The one-dimensional soft-Coulomb model of Li₂³⁺

Three electrons on a continuous line repel by w(r) = 1/√(r² + 0.5625), in atomic units. Fixed nuclei of charges 3 and 3 at x = −3 and 3 attract each with v(x) = −3/√((x + 3)² + 0.5625) − 3/√((x − 3)² + 0.5625). E is the lowest quartet, and E′ the second quartet. Nuclear repulsion is not included.

Bounds, including those on v and orbital energies, are rounded outwards (lower ones down, upper ones up). Gaps come from the printed numbers.

Cutting the line at ±11 with Neumann conditions can only lower E, and v ≥ −0.588 outside. With one, two or three electrons out there, their repulsion dropped and the rest bounded as below, the energy is at least −6.858 − 0.588 = −7.446, −3.515 − 2 × 0.588 = −4.691 or −3 × 0.588 = −1.764. So a lower bound for |x| < 11 holds on the whole line, up to −7.446.

At the nuclei, v(3) = −3/√36.5625 − 4 = −4.496. Inside the cuts, orbitals 1 to 7 have energies of at least −3.515, −3.514, −2.203, −2.129, −1.669, −1.391, −1.111. Dropping w gives E ≥ −3.515 − 3.514 − 2.203 = −9.232.

A preliminary trial state gives E ≤ −8.26. Bazley's inequality w ≥ P[P(w + c)⁻¹P]⁻¹P − c holds for any projection P and shift c > 0. If P keeps the orbital products with energy under the cutoff −8.26 + 3c, all others stay at or above −8.26, and a finite matrix gives the bound. Projected singly, the pairs in the orbitals (1,2,3), even or odd under exchange, would trade means for harmonic means:
pair | number | ⟨w⟩ | 1/⟨1/(w + 0.2)⟩ − 0.2
(1,2) odd | 1 | 0.597 − 0.426 ≈ 0.171 | 0.170
(1,3) odd | 1 | 0.461 − 0.055 ≈ 0.406 | 0.318
(2,3) odd | 1 | 0.461 − 0.051 ≈ 0.410 | 0.321
First order is about −9.232 + 0.171 + 0.406 + 0.410 ≈ −8.245. The cutoff −7.66 keeps nine quartets and gives −8.291. The best trial state's main configurations in the first eight orbitals have these uncertified weights.
orbitals | energy | in that matrix's lowest state | in the best trial state
(1,2,3) | −3.515 − 3.514 − 2.203 = −9.232 | 0.9918 | 0.9828
(1,2,7) | −3.515 − 3.514 − 1.111 = −8.140 | 0.0061 | 0.0083
(1,2,5) | −3.515 − 3.514 − 1.669 = −8.698 | 0.0008 | 0.0020
(1,3,4) | −3.515 − 2.203 − 2.129 = −7.847 | 0.0012 | 0.0016
(2,3,5) | −3.514 − 2.203 − 1.669 = −7.386 | left out | 0.0016
(1,4,5) | −3.515 − 2.129 − 1.669 = −7.313 | left out | 0.0012
(2,4,6) | −3.514 − 2.129 − 1.391 = −7.034 | left out | 0.0007
all others | – | 0.0001 | 0.0018

Rayleigh–Ritz with walls at ±11 gives upper bounds, and gaps are relative to w's effect, 0.965.
c | cutoff | Neumann states | lower | upper | gap | time
0.2 | −7.66 | 9 | −8.291 | −8.255 | 3.7% | 30 ms
0.5 | −6.76 | 24 | −8.275 | −8.263 | 1.2% | 30 ms
1 | −5.26 | 99 | −8.2693 | −8.2660 | 0.34% | 40 ms
2 | −2.26 | 508 | −8.26740 | −8.26676 | 0.066% | 0.12 s
3 | 0.74 | 1287 | −8.26709 | −8.26689 | 0.021% | 0.77 s
So −8.26709 ≤ E ≤ −8.26689. The trial state has ⟨Σw⟩ ≈ 0.940 and largest natural occupations 0.999, 0.998, 0.997, 0.002, with 1.50 and 1.50 electrons nearest to x = −3 and 3.

The same method encloses the other state.
state | bound without w (inside the cuts) | main orbitals and weight | lower | upper | minus E
second quartet | −9.158 | (1,2,4), 98% | −8.17009 | −8.16983 | [0.09680, 0.09726]

Moving the two nuclei gives:
distance | nuclear repulsion | that plus E | E′ − E
5 | 9w(5) = 1.7801 | [−6.77551, −6.77489] | [0.19684, 0.19838]
5.5 | 9w(5.5) = 1.6214 | [−6.77791, −6.77729] | [0.13997, 0.14149]
6 | 9w(6) = 1.488417 | [−6.77868, −6.77847] | [0.09680, 0.09726]
6.5 | 9w(6.5) = 1.3755 | [−6.78100, −6.78033] | [0.06397, 0.06547]
7.5 | 9w(7.5) = 1.1940 | [−6.7912, −6.7895] | [0.0246, 0.0280]
The total falls at each step outwards.